4-state Potts model on the centred rectangular lattice, with J₁, J₂, J₃ and J₄

The infinite centred rectangular lattice consists of the integer points (x, y) with x + y even, with metric R² = x² + 2y². Each site has one of 4 colours s, and H = Σ J δ(sᵢ, sⱼ), counting each pair once, with couplings labelled by symmetry class.

class | R² | example | pairs per site
1 | 3 | (0,0) to (1,1) | 2
2 | 4 | (0,0) to (2,0) | 1
3 | 8 | (0,0) to (0,2) | 1
4 | 11 | (0,0) to (3,1) | 2

Bound the ground-state energy per site, E₀, for (J₁, J₂, J₃, J₄) = (−5, 1, 2, 1), (−10, 6, 5, 1), (−3, 1, −1, 1), (4, −1, 1, −2) and (−3, −1, −1, 1).

With spatial averages P = ⟨δ(sᵢ, sⱼ)⟩, the energy per site is E = 2J₁P₁ + J₂P₂ + J₃P₃ + 2J₄P₄. An inequality that holds in every state of a small cluster can be averaged over all the cluster's symmetry images. That makes it a linear constraint on these moments in any configuration, periodic or not. Below, a, b, c, … are the values on a cluster's sites, in order, and brackets give the classes of their pairs. Each step adds a constraint that the last optimum violates, and minimizes E again. The steps were picked from a wider search, with the final certificate known.

For (−5, 1, 2, 1), E = −10P₁ + P₂ + 2P₃ + 2P₄. Term by term, E ≥ −10 at the moments (P₁, P₂, P₃, P₄) = (1, 0, 0, 0).
On the triangle a (0,0), b (1,1), c (0,2) [ab, bc in class 1; ac in 3], weights 1, −1, 1 give ⟨Σ N²⟩ = 3 − 4P₁ + 2P₃ ≥ 1, or L₁ = 1 − 2P₁ + P₃ ≥ 0. Here N is the total weight of the sites of one colour, and 4 integers with a given sum have the least Σ N² when as equal as possible. It was −1 at the last optimum; now linear programming gives E ≥ −8 at (1, 0, 1, 0).
On the triangle a (0,0), b (2,0), c (1,1) [ac, bc in 1; ab in 2], weights 1, 1, −1 give ⟨Σ N²⟩ = 3 − 4P₁ + 2P₂ ≥ 1, or L₂ = 1 − 2P₁ + P₂ ≥ 0. It was −1; now E ≥ −7 at (1, 1, 1, 0).
On (−2,0), (0,0), (1,1) [bc in 1; ab in 2; ac in 4], weights 1, −1, 1 give ⟨Σ N²⟩ = 3 − 2P₁ − 2P₂ + 2P₄ ≥ 1, or L₃ = 1 − P₁ − P₂ + P₄ ≥ 0. It was −1; now E ≥ −17/3 at (2/3, 1/3, 1/3, 0).
On a (0,0), b (1,1), c (3,1), d (0,2) [ab, bd in 1; bc in 2; ad in 3; ac, cd in 4], weights 1, −1, 1, 1 give ⟨Σ N²⟩ = 4 − 4P₁ − 2P₂ + 2P₃ + 4P₄ ≥ 1+1, or L₄ = 1 − 2P₁ − P₂ + P₃ + 2P₄ ≥ 0. It was −1/3; now E ≥ −11/2 at (3/4, 1/2, 1/2, 1/4).
The certificate is E + 11/2 = (3/2)L₁ + (5/2)L₂ + L₃ + (1/2)L₄, in which no term is negative. From above, a search of periodic cells suggests colour 1 where x − y ≡ 0, 2 mod 8; otherwise colour 2 (4-site cell). Per cell 6 of 8, 2 of 4, 2 of 4 and 2 of 8 pairs are alike, which matches the optimum, so E₀ = −11/2.
Relative to the ordering energy (a uniformly random configuration’s energy minus this one’s), −5/4 + 11/2 = 17/4, the gap went 106%, 59%, 35%, 3.9%, 0, and dropping one constraint reopens it to 35% (L₁), 59% (L₂), 12% (L₃) or 3.9% (L₄). For general couplings the multipliers are (J₃ − J₁ − J₂ − 3J₄)/2 on L₁, (J₂ + J₄ − J₁ − J₃)/2 on L₂, −J₁ − J₂ − J₃ − J₄ on L₃ and (J₁ + J₂ + J₃ + 3J₄)/2 on L₄. Varying J₃ alone, the proof holds for 1 ≤ J₃ ≤ 3. Below 1 the structure is beaten by colour 1 everywhere, with moments (1, 1, 1, 1). Above 3 it is beaten by colour 1 where x − y ≡ 0 mod 3; colour 2 for 2; otherwise colour 3 (3-site cell), with moments (1/2, 0, 0, 0).

For (−10, 6, 5, 1), E = −20P₁ + 6P₂ + 5P₃ + 2P₄. With L₁ to L₄, E ≥ −10 at (1/2, 0, 0, 0).
The certificate is E + 10 = 5L₁ + 5L₂ + P₂ + 2P₄. Take colour 1 where x − y ≡ 0 mod 3; colour 2 for 2; otherwise colour 3 (3-site cell). Per cell 3 of 6, 0 of 3, 0 of 3 and 0 of 6 pairs are alike, which matches the optimum, so E₀ = −10.
Relative to the ordering energy, −7/4 + 10 = 33/4, dropping one constraint reopens the gap to 24% (L₁) or 61% (L₂). The simpler choice of colour 1 everywhere has moments (1, 1, 1, 1), so the certificate's nonzero terms are P₂ = 1 and P₄ = 1, and it lies 1 + 2·1 = 3 above the lower bound.

For (−3, 1, −1, 1), E = −6P₁ + P₂ − P₃ + 2P₄. With L₁ to L₄, E ≥ −14/3 at (2/3, 1/3, 1, 0).
The certificate is E + 14/3 = (7/3)L₂ + (4/3)L₃ + (1 − P₃) + (2/3)P₄. Take colour 1 where x ≡ 0, 1, 2 mod 6; otherwise colour 2 (6-site cell). Per cell 8 of 12, 2 of 6, 6 of 6 and 0 of 12 pairs are alike, which matches the optimum, so E₀ = −14/3.
Relative to the ordering energy, −1 + 14/3 = 11/3, dropping one constraint reopens the gap to 64% (L₂) or 9.1% (L₃). As P₂ = 1/3 + (1/3)L₂ − (2/3)L₃ + (2/3)P₄, any configuration within ε of E₀ has 1/3 − (1/2)ε ≤ P₂ ≤ 1/3 + ε.

For (4, −1, 1, −2), E = 8P₁ − P₂ + P₃ − 4P₄. With L₁ to L₄, E ≥ −5 at (0, 1, 0, 1).
On (0,0), (3,1), (0,2) [ac in 3; ab, bc in 4], weights 1, −1, 1 give ⟨Σ N²⟩ = 3 + 2P₃ − 4P₄ ≥ 1, or L₅ = 1 + P₃ − 2P₄ ≥ 0. It was −1; now E ≥ −4 at (0, 1, 1, 1).
On the sites of L₃, weights −1, 1, 1 give ⟨Σ N²⟩ = 3 + 2P₁ − 2P₂ − 2P₄ ≥ 1, or L₆ = 1 + P₁ − P₂ − P₄ ≥ 0. It was −1; now E ≥ −3 at (0, 0, 1, 1).
The certificate is E + 3 = L₅ + L₆ + 7P₁ + (1 − P₄). Take colour 1 where x ≡ 0 mod 3; colour 2 for 1; otherwise colour 3 (3-site cell). Per cell 0 of 6, 0 of 3, 3 of 3 and 6 of 6 pairs are alike, which matches the optimum, so E₀ = −3.
Relative to the ordering energy, 1 + 3 = 4, the gap went 50%, 25%, 0, and dropping one constraint reopens it to 25% (L₅) or 25% (L₆). As P₃ = 1 + L₅ − 2(1 − P₄), and P₃ ≤ 1 always, any configuration within ε of E₀ has 1 − 2ε ≤ P₃ ≤ 1.

For (−3, −1, −1, 1), E = −6P₁ − P₂ − P₃ + 2P₄. With L₁ to L₆, E ≥ −6 at (1, 1, 1, 1).
The certificate is E + 6 = L₂ + 2L₃ + 2(1 − P₁) + (1 − P₃). Take colour 1 everywhere. Per cell 2 of 2, 1 of 1, 1 of 1 and 2 of 2 pairs are alike, which matches the optimum, so E₀ = −6.
Relative to the ordering energy, −3/2 + 6 = 9/2, dropping one constraint reopens the gap to 22% (L₂) or 22% (L₃). For general couplings the multipliers are J₂ + 2J₄ on L₂, 2J₄ on L₃, −2J₁ − 2J₂ − 6J₄ on (1 − P₁) and −J₃ on (1 − P₃). Varying J₄ alone, the proof holds for 1/2 ≤ J₄ ≤ 4/3. Above 4/3 the structure is beaten by colour 1 where x ≡ 0, 1, 2 mod 6; otherwise colour 2 (6-site cell), with moments (2/3, 1/3, 1, 0).

The searches whose results were kept took 0.2 s.